Bound states of a network with five attractive vertices and one lead

The wires are BE, CF, FH, HJ of length 1; AB, AC, BD, DJ, EG, GL, HI, IK, KL of length 2. A half-infinite lead starts at J. A continuous ψ has the energy ∫ψ′² + Σαψ(vertex)², with α = −1 at F, G, K and L; α = −1/2 at J; α = 0 at H; α = 1 at E; α = 2 at B, C and D; α = 3 at A and I. Count the levels λ = −κ² below the continuum, and bound them.

Bounds on λ and κ are rounded outwards (lower ones down, upper ones up), and for the supersolution κ coth κℓ is rounded down and κ/sinh κℓ up. Percentages and factors come from the printed bounds, and are rounded up.

For given vertex values, named after the vertices, the least energy is approached with ψ linear on the wires and nearly constant on the leads:

4A² + 4B² + 7C²/2 + 3D² + 5E²/2 + F² + 5H²/2 + 4I² + J² − AB − AC − BD − 2BE − 2CF − DJ − EG − 2FH − GL − HI − 2HJ − IK − KL
= 4(A − B/8 − C/8)² + (55/16)(C − B/55 − 16F/55)² + 3(D − B/6 − J/6)² + (5/2)(E − 2B/5 − G/5)² + (39/55)(F − B/39 − 55H/39)² − (1/10)(G + 2B + 5L)² + 4(I − H/8 − K/8)² + (11/12)(J − B/11 − 12H/11)² + (3299/858)(B − 100H/3299 + 858L/3299)² − (3547/52784)(H + 3299K/3547 − 1600L/3547)² − (31/7094)(K + 3747L/31)² + (2049/31)L².

With three negative squares, there are exactly three negative levels.

Cutting every wire at its midpoint lowers all levels, and forcing ψ = 0 at a vertex's neighbours raises the lowest. Either way, each attractive vertex is left at the centre of a star, whose κ solves one equation.

vertex | cut star | pinned star
F | κ[2 tanh(κ/2)] = 1, κ ≤ 1.044 | unbound: Σ1/ℓ = 2 ≥ 1
G, K, L | κ[2 tanh(κ)] = 1, κ ≤ 0.772 | unbound: Σ1/ℓ = 1 ≥ 1
J | κ[1 + tanh(κ/2) + tanh(κ)] = 1/2, κ ≤ 0.336 | unbound: Σ1/ℓ = 3/2 ≥ 1/2

So λ₁ ≥ −1.09. No pinned star binds, though the network does.

For given vertex values, the least energy plus κ²∫ψ² is a quadratic form. Its matrix Q has the diagonal α + κ×(leads) + Σκ coth κℓ and the off-diagonals −κ/sinh κℓ. At κ = 0.69, (κ coth κℓ, κ/sinh κℓ) is (1.153, 0.925) for ℓ = 1; (0.783, 0.371) for ℓ = 2. Rounded down and applied to (1, 1, 1, 1, 3, 3, 16, 2, 2, 2, 16, 21), Q gives

A: 4.566×1 − 0.371×(1 + 1) = 3.824
B: 4.719×1 − 0.371×(1 + 1) − 0.925×3 = 1.202
C: 3.936×1 − 0.371×1 − 0.925×3 = 0.79
D: 3.566×1 − 0.371×(1 + 2) = 2.453
E: 2.936×3 − 0.925×1 − 0.371×16 = 1.947
F: 1.306×3 − 0.925×(1 + 2) = 1.143
G: 0.566×16 − 0.371×(3 + 21) = 0.152
H: 3.089×2 − 0.925×(3 + 2) − 0.371×2 = 0.811
I: 4.566×2 − 0.371×(2 + 16) = 2.454
J: 2.126×2 − 0.371×1 − 0.925×2 = 2.031
K: 0.566×16 − 0.371×(2 + 21) = 0.523
L: 0.566×21 − 0.371×(16 + 16) = 0.014

Such a positive vector with no negative row (a supersolution) makes Q positive semidefinite, so λ₁ ≥ −0.4761. In general Q has one negative pivot for each level below −κ². Take the pivots from A to L.

At κ = 0.679 they are 4.55, 4.67, 3.89, 3.52, 2.74, 1.08, 0.499, 2.28, 4.49, 1.68, 0.519, 0.00080, and at 0.678 the negative one is L's −0.0032, so −0.4611 ≤ λ₁ ≤ −0.4596.
At κ = 0.249 they are 4.08, 4.05, 3.50, 3.02, 2.31, 0.762, −0.018, 1.30, 3.90, 0.444, 0.018, 0.484, and at 0.248 the negative ones are G's −0.019 and L's −0.56, so −0.06201 ≤ λ₂ ≤ −0.06150.
At κ = 0.0367 they are 4.00, 3.94, 3.44, 2.94, 2.24, 0.710, −0.110, 1.09, 3.77, −0.017, 0.156, 0.0039, and at 0.0366 the negative ones are G's −0.11, J's −0.017 and L's −0.017, so −0.0013469 ≤ λ₃ ≤ −0.0013395.

Against those upper bounds, κ² of the deepest cut stars overstates the binding energies by at most a factor of 2.4, a factor of 9.7 and a factor of 445, and the supersolution, with κ set just above the numerical ground state's, overstates the first by at most 3.6%.